Casimir bounds for Cu₁₅Gd as a polyhedron of 22 triangles and 3 quadrilaterals

Sites 1…12, 14, 15, 16 are Cu²⁺ (s = 1/2); site 13 is Gd³⁺ (s = 7/2). H = Σ J Sᵢ·Sⱼ over 39 bonds (model values, cm⁻¹):
J = 60 on the path 1–2–…–12, 1–3, 1–4, 1–5, 2–10, 2–12, 3–12, 4–6, 4–7, 5–9, 5–10, 6–8, 7–14, 8–14, 9–14, 9–15, 10–12, 11–15, 11–16, 12–16, 14–15, 14–16, 15–16
J = −6 on 3–13, 4–13, 7–13, 12–13, 13–14, 13–16
Bound E₀, the lowest of its 262,144 energies, by splitting H into solvable pieces.

Bounds are rounded outwards (lower ones down, upper ones up). Gaps, the slack and its shares come from the printed numbers.

If H is a sum of pieces, E₀ is at least the sum of their lowest eigenvalues. S(A) sums the spins on the sites A, so S(A)² = Σ s(s+1) + 2Σ Sᵢ·Sⱼ. Two such spins of sizes a and b, coupled to c (written a ⊗ b → c), have S(A)·S(B) = [c(c+1) − a(a+1) − b(b+1)]/2. Images are under the 6 symmetries generated by (1 2)(4 12)(5 10)(6 11)(7 16)(8 15) and (1 6)(2 8)(3 7)(9 10)(11 15)(12 14).

Minimizing each bond, E₀ ≥ −33×60×(1/2)×(1/2 + 1) − 6×6×(1/2)×(7/2) = −1548. That would need S₄·S(1,3,5,6,7) = −5×0.75 = −3.75, below its minimum −1.75.

A star is a site with some of its neighbours. A linear program shares the couplings among stars:
  30 S₄·S(1,3,5,6,7) ≥ −30×(1/2)×(5/2 + 1) = −52.5; likewise S₁₂·S(2,3,10,11,16) and S₁₄·S(7,8,9,15,16)
  30 S₅·S(1,4,6,9,10) ≥ −30×(1/2)×(5/2 + 1) = −52.5; likewise S₉·S(5,8,10,14,15) and S₁₀·S(2,5,9,11,12)
  30 S₁·S(2,3,4,5) ≥ −30×(1/2)×(2 + 1) = −45 [6 images]
  30 S₃·S(1,2,4,12) ≥ −30×(1/2)×(2 + 1) = −45; likewise S₇·S(4,6,8,14) and S₁₆·S(11,12,14,15)
  −6 S₃·S₁₃ ≥ −6×(1/2)×(7/2) = −10.5; likewise S₇·S₁₃ and S₁₃·S₁₆
  −6 S₄·S₁₃ ≥ −6×(1/2)×(7/2) = −10.5; likewise S₁₂·S₁₃ and S₁₃·S₁₄
Pairs in several pieces get their full J: 2×30 = 60 on 1–2, 1–3, 1–4, 1–5, 3–4, 4–5, 5–9 (and pairs equivalent by symmetry). So E₀ ≥ −3×52.5 − 3×52.5 − 6×45 − 3×45 − 3×10.5 − 3×10.5 = −783. No weights do better: ⟨Sᵢ·Sⱼ⟩ = −0.75 on 1–2; −0.25 on 1–3, 1–4, 1–5, 4–5; −0.5 on 3–4, 5–9; 1.75 on 3–13, 4–13 (and images) obeys all such inequalities at this energy. But it makes S(5,9,10)² = 2.25 + 2×(−3×0.5) = −0.75, below its minimum 0.75.

Adding triangles:
  15 S₅·S(1,6,9,10) ≥ −15×(1/2)×(2 + 1) = −22.5; likewise S₉·S(5,8,10,15) and S₁₀·S(2,5,9,11)
  15 S₁·S(2,5) ≥ −15×(1/2)×(1 + 1) = −15; likewise S₂·S(1,10), S₆·S(5,8), S₈·S(6,9), S₁₁·S(10,15) and S₁₅·S(9,11)
  15 S(1,2,3)² ≥ 15×(1/2)×(3/2) = 11.25; likewise S(6,7,8)² and S(11,15,16)²
  15 S(1,3,4)² ≥ 15×(1/2)×(3/2) = 11.25; likewise S(2,3,12)², S(4,6,7)², S(7,8,14)², S(11,12,16)² and S(14,15,16)²
  15 S(1,4,5)² ≥ 15×(1/2)×(3/2) = 11.25; likewise S(2,10,12)², S(4,5,6)², S(8,9,14)², S(9,14,15)² and S(10,11,12)²
  30 S₃·S(4,12) ≥ −30×(1/2)×(1 + 1) = −30; likewise S₇·S(4,14) and S₁₆·S(12,14)
  15 S(5,9,10)² ≥ 15×(1/2)×(3/2) = 11.25
  −6 S₃·S₁₃ ≥ −6×(1/2)×(7/2) = −10.5; likewise S₇·S₁₃ and S₁₃·S₁₆
  −6 S₄·S₁₃ ≥ −6×(1/2)×(7/2) = −10.5; likewise S₁₂·S₁₃ and S₁₃·S₁₄
Pairs in several pieces get their full J: 30 + 2×15 = 60 on 1–2, 1–5, 5–9; 2×30 = 60 on 1–3, 1–4, 3–4, 4–5 (and pairs equivalent by symmetry). Subtract the squares' s(s+1) terms, 720×0.75 = 540. So E₀ ≥ −3×22.5 − 6×15 + 3×11.25 + 6×11.25 + 6×11.25 − 3×30 + 11.25 − 3×10.5 − 3×10.5 − 540 = −670.5. Bicliques such as S(1,3)·S(2,4) gain nothing.

Any state's mean energy bounds E₀ from above. A collinear state with 2, 4, 5, 8, 11, 12, 14 down frustrates 1–3, 2–12, 4–5, 4–13, 6–7, 8–14, 9–10, 9–15, 11–12, 12–13, 13–14, 15–16 and gives −24×15 − 3×10.5 + 3×10.5 + 9×15 = −225. In a coupled state Sᵢ acts as gᵢS(A) (projection theorem), with g = 1 at first. Joining A to B adds the energy K times the product S(A)·S(B), where K = Σ J gᵢgⱼ over the bonds between them:
  Align S(1,10) to 1: g = 1/2.
  Align S(2,5) to 1: g = 1/2.
  Align S(4,8) to 1: g = 1/2.
  Align S(7,9,16) to 3/2: g = 1/3.
  Align S(12,15) to 1: g = 1/2.
  S(1,10) with S(2,5), 1 ⊗ 1 → 0: product (0 − 2 − 2)/2 = −2, K = 4×60×(1/2)×(1/2) = 60, energy −120.
  S(4,8) with S₆, 1 ⊗ 1/2 → 1/2: product (0.75 − 2 − 0.75)/2 = −1, K = 2×60×(1/2) = 60, energy −60; g scales by (2 − 1)/0.75 = 4/3 and −1/3.
  S₁₁ with S(12,15), 1/2 ⊗ 1 → 1/2: product (0.75 − 0.75 − 2)/2 = −1, K = 2×60×(1/2) = 60, energy −60; g scales by (0.75 − 1)/0.75 = −1/3 and 4/3.
  S(7,9,16) with S₁₄, 3/2 ⊗ 1/2 → 1: product (2 − 3.75 − 0.75)/2 = −1.25, K = 3×60×(1/3) = 60, energy −75; g scales by (3.75 − 1.25)/2 = 5/4 and −1/4.
  S₃ with S(7,9,14,16), 1/2 ⊗ 1 → 3/2: product (3.75 − 0.75 − 2)/2 = 0.5, K = 0, energy 0; g scales by (0.75 + 0.5)/3.75 = 1/3 and 2/3.
  S(3,7,9,14,16) with S(4,6,8), 3/2 ⊗ 1/2 → 1: product (2 − 3.75 − 0.75)/2 = −1.25, K = 60×(1/3)×(2/3) + 3×60×(5/18)×(2/3) + 60×(−1/3)×(5/18) + 60×(−1/6)×(2/3) = 310/9, energy −775/18; g scales by (3.75 − 1.25)/2 = 5/4 and −1/4.
  S(3,4,6,7,8,9,14,16) with S(11,12,15), 1 ⊗ 1/2 → 1/2: product (0.75 − 2 − 0.75)/2 = −1, K = 60×(5/12)×(2/3) + 3×60×(25/72)×(2/3) + 60×(−5/24)×(2/3) + 60×(−1/3)×(25/72) = 775/18, energy −775/18; g scales by (2 − 1)/0.75 = 4/3 and −1/3.
  S(3,4,6,7,8,9,11,12,14,15,16) with S₁₃, 1/2 ⊗ 7/2 → 4: product (20 − 0.75 − 15.75)/2 = 1.75, K = −6×(5/9) − 2×6×(−2/9) − 2×6×(25/54) − 6×(−5/18) = −41/9, energy −287/36.
So E₀ ≤ −120 − 2×60 − 75 − 2×775/18 − 287/36 = −4909/12, with S = 4 carried by S(3,4,6,7,8,9,11…16).

method | certified E₀ | relative gap to −455.26
39 bonds | ≥ −1548.00 | 240%
+ 450 stars | ≥ −783.00 | 72%
+ 22 triangles | ≥ −670.50 | 47%
+ 30 bicliques | ≥ −670.50 | 47%
+ mixtures of S(A)², S(B)², S(A)·S(B) on pairs, ≤ 6 connected sites, stars or bicliques (0.7 s) | ≥ −547.24 | 20%
SDP, ⟨O†O⟩ ≥ 0 for O linear in the spins (26 moments, <0.1 s) | ≥ −771.04 | 69%
SDP, O quadratic (1000 moments, 2 s) | ≥ −488.81 | 7.4%
collinear | ≤ −225.00 | 51%
coupled | ≤ −409.08 | 10%
matrix-product state (80 multiplets kept, S = 4, 3 s) | ≤ −455.26 | 0

Uncertified ⟨Sᵢ·Sⱼ⟩, averaged over images, in the matrix-product state (coupled state in brackets): −0.43 (−0.50) on 1–2, −0.07 (−0.04) on 1–3, −0.15 (−0.12) on 1–4, −0.33 (−0.24) on 1–5, −0.34 (−0.31) on 3–4, 0.71 (0.86) on 3–13, −0.08 (−0.14) on 4–5, −0.18 (−0.42) on 4–13, −0.17 (−0.17) on 5–9. The last split's slack, −455.26 + 670.5 = 215.24, divides among its pieces by how far their means in that state (from unrounded correlations) exceed their minima:
piece | mean | minimum | share with images
−6 S₄·S₁₃ | 1 | −10.5 | 16%
15 S(1,3,4)² | 16.9 | 11.25 | 16%
15 S(1,4,5)² | 16.7 | 11.25 | 15%
30 S₃·S(4,12) | −20.3 | −30 | 14%
15 S₅·S(1,6,9,10) | −15.1 | −22.5 | 10%
15 S₁·S(2,5) | −11.5 | −15 | 10%
−6 S₃·S₁₃ | −4.2 | −10.5 | 9%
15 S(1,2,3)² | 16.6 | 11.25 | 7%
15 S(5,9,10)² | 18.3 | 11.25 | 3%